Rydberg blockade on a king's graph with vacancies (25 atoms), at detuning Δ = 3

25 atoms sit on a square grid of spacing 1 (dots are empty):
  .  1  2  3  4  5
  6  7  8  .  9 10
 11 12  . 13 14 15
  . 16  . 17 18 19
 20 21 22 23 24 25
A radius of 1.6 blockades 59 pairs. No such pair may be doubly excited. In units of half the Rabi frequency, H = −Σ σˣᵢ − Δk on the allowed configurations, where k counts excited atoms and Δ = 3. Bound the lowest energy E₀.

Bounds, including those on Hψ/ψ, ⟨k⟩ and the cliques' levels, are rounded outwards (lower ones down, upper ones up) unless marked ≈. Widths come from the printed bounds.

Keeping the blockade only inside the cliques {1,2,8}, {3}, {4,5,9,10}, {6,7,11,12}, {13,14,17}, {15}, {16,20,21}, {18,19,24,25}, {22,23} enlarges the space, which can only lower the energy. Each clique is then a superatom whose drive grows as √size, with lowest level −(3 + √(9 + 4×4))/2 = −4, −(3 + √(9 + 4×3))/2 > −3.792, −(3 + √(9 + 4×2))/2 > −3.562 and −(3 + √(9 + 4×1))/2 > −3.303, so E₀ ≥ −3×4 − 3×3.792 − 3.562 − 2×3.303 = −33.544.

Off-diagonal elements are ≤ 0, so E₀ ≥ min Hψ/ψ for any ψ > 0 (Barta). The N(k) configurations with k excitations leave at most F(k) atoms free to be excited. Take ψ = 1.34ᵏ. Then Hψ/ψ (last column) is lowest for an excited set that leaves the most free:
k | N | such a set | its free atoms | F | −k/1.34 − 3k − 1.34F ≥
0 | 1 | {} | {1…25} | 25 | −33.5
1 | 25 | {20} | {1…15,17,18,19,22,23,24,25} | 22 | −33.23
2 | 241 | {20,22} | {1…15,18,19,24,25} | 19 | −32.96
3 | 1145 | {1,3,5} | {11…25} | 15 | −31.34
4 | 2863 | {1,3,5,11} | {13,14,15,17…25} | 12 | −31.07
5 | 3784 | {1,3,5,11,20} | {13,14,15,17,18,19,22,23,24,25} | 10 | −32.14
6 | 2605 | {3,5,13,15,23,25} | {1,6,7,11,12,16,20,21} | 8 | −33.2
7 | 890 | {1,3,5,13,15,23,25} | {11,12,16,20,21} | 5 | −32.93
8 | 141 | {1,3,5,11,13,15,20,22} | {24,25} | 2 | −32.66
9 | 8 | {1,3,5,11,13,15,20,22,24} | {} | 0 | −33.72
So this ψ gives E₀ ≥ −33.72. From above, ψ = 5.1ᵏ weights the rows by N×26.01ᵏ, mostly k = 7 (8.8%), k = 8 (36.4%) and k = 9 (53.7%). The unrounded weights give ⟨k⟩ ≥ 8.427, so E₀ ≤ −(3 + 2/5.1)⟨k⟩ ≤ −28.58.

Now let ψ be any function of k. Barta gives E₀ ≥ −32.94 if every ratio r(k) = ψ(k+1)/ψ(k) has F(k)r(k) ≤ 32.94 − 3k − k/r(k−1). Rounding each down:
  r(0) = 32.94/25 → 1.3176
  r(1) = (32.94 − 3 − 1/1.3176)/22 → 1.3264
  r(2) = (32.94 − 6 − 2/1.3264)/19 → 1.3385
  r(3) = (32.94 − 9 − 3/1.3385)/15 → 1.4465
  r(4) = (32.94 − 12 − 4/1.4465)/12 → 1.5145
  r(5) = (32.94 − 15 − 5/1.5145)/10 → 1.4638
  r(6) = (32.94 − 18 − 6/1.4638)/8 → 1.3551
  r(7) = (32.94 − 21 − 7/1.3551)/5 → 1.3548
  r(8) = (32.94 − 24 − 8/1.3548)/2 → 1.5175
and finally 32.94 − 27 − 9/1.5175 ≈ 0.0092 ≥ 0. This is a tridiagonal eigenproblem with squared off-diagonals (k+1)F(k) = 25, 44, 57, 60, 60, 60, 56, 40, 18. Rayleigh's upper bound replaces F(k) by its mean (k+1)N(k+1)/N(k), giving 25, 2²×241/25 ≈ 38.6, 3²×1145/241 ≈ 42.8, 4²×2863/1145 ≈ 40.0, 5²×3784/2863 ≈ 33.0, 6²×2605/3784 ≈ 24.8, 7²×890/2605 ≈ 16.7, 8²×141/890 ≈ 10.1, 9²×8/141 ≈ 4.60.

Barta's and Rayleigh's bounds, each optimized separately, with parameters counted after symmetry and widths relative to the 3.4452 that driving provably gains below −27:
  ψ(k), from the two tridiagonal eigenvalues (9 parameters): [−32.9383, −28.6252], 125%
  a factor per excited atom (25 parameters, 0.3 s): [−31.4213, −30.3952], 30%
  × a function of k (33 parameters, 0.4 s): [−31.0326, −30.3958], 18%
  × a factor per free atom (55 parameters, 7 s): [−30.5154, −30.4390], 2.2%
  eigenvector (all 11,703 configurations): [−30.4453, −30.4452]

With 55 parameters, the ψ found by minimizing ⟨H⟩ has min Hψ/ψ ≈ −36.46, while Barta's best ψ has ⟨H⟩ ≈ −30.4197.

Eigenvectors also give E₀ ≥ −28.4451 at Δ = 2.75 and −32.4753 at 3.25. By concavity in Δ, the ground state's ⟨k⟩ lies between 4(30.4452 − 28.4451) = 8.0004 and 4(32.4753 − 30.4452) = 8.1204.